Counting the levels of ArH¹⁸⁺ under −7.03125 at R = 0.8

An electron in ℝ³ has H = −½Δ − 18/r_A − 1/r_B in atomic units, with A and B fixed 0.8 apart. How many states, not counting spin, lie below E = −7.03125?

Intervals for energies are rounded outwards (lower ends down, upper ends up). The percentage comes from the printed numbers.

The united atom, of charge 19, has n < 76/15 there, or 1 + 4 + 9 + 16 + 25 = 55 states. The classical phase space holds 42.7. None of this is a proof.

With ξ = (r_A+r_B)/0.8, η = (r_B−r_A)/0.8 and axial angular momentum ±m, 2r_Ar_B(H + 7.03125) splits into
X = −∂(ξ²−1)∂ + m²/(ξ²−1) + 2.25(ξ²−1) − 15.2ξ and Y = −∂(1−η²)∂ + m²/(1−η²) + 2.25(1−η²) − 13.6η.
Its positive prefactor keeps the number of negative directions, so each pair of eigenvalues with αᵢ + βⱼ < 0 is one level under −7.03125, whose united-atom name has l = j+m and n = i+l+1. On Laguerre and Legendre series X and Y are diagonal plus squares. Dropping all squares gives αᵢ ≥ 3(2i+m+1) − m²/4 − 8056/225 and βⱼ ≥ l(l+1) − 13.6. Keeping the squares among the first N and L coefficients raises these floors, and setting the other coefficients to zero gives ceilings. That brackets the number of levels at each m:
N | L | m=0 | m=1 | m=2 | m=3 | m=4 | m≥5 | states | time
0 | 0 | 0–38 | 0–28 | 0–17 | 0–11 | 0–6 | 0–2 | 0–166 | 1 ms
2 | 3 | 5–31 | 5–20 | 3–11 | 1–4 | 1 | 0 | 25–103 | 8 ms
3 | 5 | 9–24 | 7–12 | 5–6 | 3 | 1 | 0 | 41–68 | 10 ms
4 | 7 | 13–18 | 9–11 | 5 | 3 | 1 | 0 | 49–58 | 10 ms
5 | 9 | 13–16 | 9–10 | 5 | 3 | 1 | 0 | 49–54 | 10 ms
6 | 12 | 13–14 | 9 | 5 | 3 | 1 | 0 | 49–50 | 20 ms
8 | 16 | 13 | 9 | 5 | 3 | 1 | 0 | 49 | 20 ms

Here are the eigenvalues, each certified to a unit in its last place, and the last β with which each α has a negative sum. All of them grow with m, so the first empty m ends the list.
m = 0: α = −23.20, −16.22, −10.21, −1.82, 8.77, …; β = −8.22, 1.91, 9.71, 15.30, 22.32, 31.90, …. −23.20 pairs up to 22.32 (1sσ to 5gσ); −16.22 pairs up to 15.30 (2sσ to 5fσ); −10.21 pairs up to 9.71 (3sσ to 5dσ); −1.82 pairs up to −8.22 (4sσ).
m = 1: α = −22.99, −15.02, −7.00, 2.76, …; β = −2.43, 6.83, 14.39, 22.17, 31.86, …. −22.99 pairs up to 22.17 (2pπ to 5gπ); −15.02 pairs up to 14.39 (3pπ to 5fπ); −7.00 pairs up to 6.83 (4pπ, 5dπ).
m = 2: α = −22.44, −13.42, −3.92, …; β = 4.02, 13.05, 21.76, 31.74, …. −22.44 pairs up to 21.76 (3dδ to 5gδ); −13.42 pairs up to 13.05 (4dδ, 5fδ).
m = 3: α = −21.65, −11.61, −0.89, …; β = 11.49, 21.14, 31.54, …. −21.65 pairs up to 21.14 (4fφ, 5gφ); −11.61 pairs up to 11.49 (5fφ).
m = 4: α = −20.7, −9.7, …; β = 20.3, 31.2, …. −20.7 pairs up to 20.3 (5gγ).
m = 5: α = −19.6, …; β = 30.9, …. No sum is negative.
That makes exactly 13 + 2×(9 + 5 + 3 + 1) = 49 states.

Compared with the united atom, 5sσ, 5pσ, 5pπ and 5dδ have risen above −7.03125. The last level in is 5fφ, in [−7.066, −7.065], and the first out is 5pσ, in [−7.008, −7.007]. Phase space was 13% too low.

At R = 3.2, X's last terms become 36(ξ²−1) − 60.8ξ, and Y's 36(1−η²) − 54.4η.
m = 0: α = −53.8, −35.8, −12.9, 13.6, 43.2, …; β = −39.3, −10.4, 15.3, 37.0, 53.2, 59.3, …. −53.8 pairs up to 53.2 (1sσ to 5gσ); −35.8 pairs up to 15.3 (2sσ to 4dσ); −12.9 pairs up to −10.4 (3sσ, 4pσ); 13.6 pairs up to −39.3 (4sσ).
m = 1: α = −46.2, −25.4, −0.6, 27.6, …; β = −24.0, 3.4, 27.3, 46.8, …. −46.2 pairs up to 27.3 (2pπ to 4fπ); −25.4 pairs up to 3.4 (3pπ, 4dπ); −0.6 pairs up to −24.0 (4pπ).
m = 2: α = −38.1, −15.0, 11.7, …; β = −8.4, 17.4, 39.5, …. −38.1 pairs up to 17.4 (3dδ, 4fδ); −15.0 pairs up to −8.4 (4dδ).
m = 3: α = −29.8, −4.6, …; β = 7.4, 31.7, …. −29.8 pairs up to 7.4 (4fφ).
m = 4: α = −21.2, …; β = 23.6, …. No sum is negative.
That makes exactly 11 + 2×(6 + 3 + 1) = 31 states. From R = 0.8, the list loses 5gγ, 5gφ, 5gδ, 5gπ, 5fφ, 5fδ, 5fπ, 5fσ, 5dπ and 5dσ.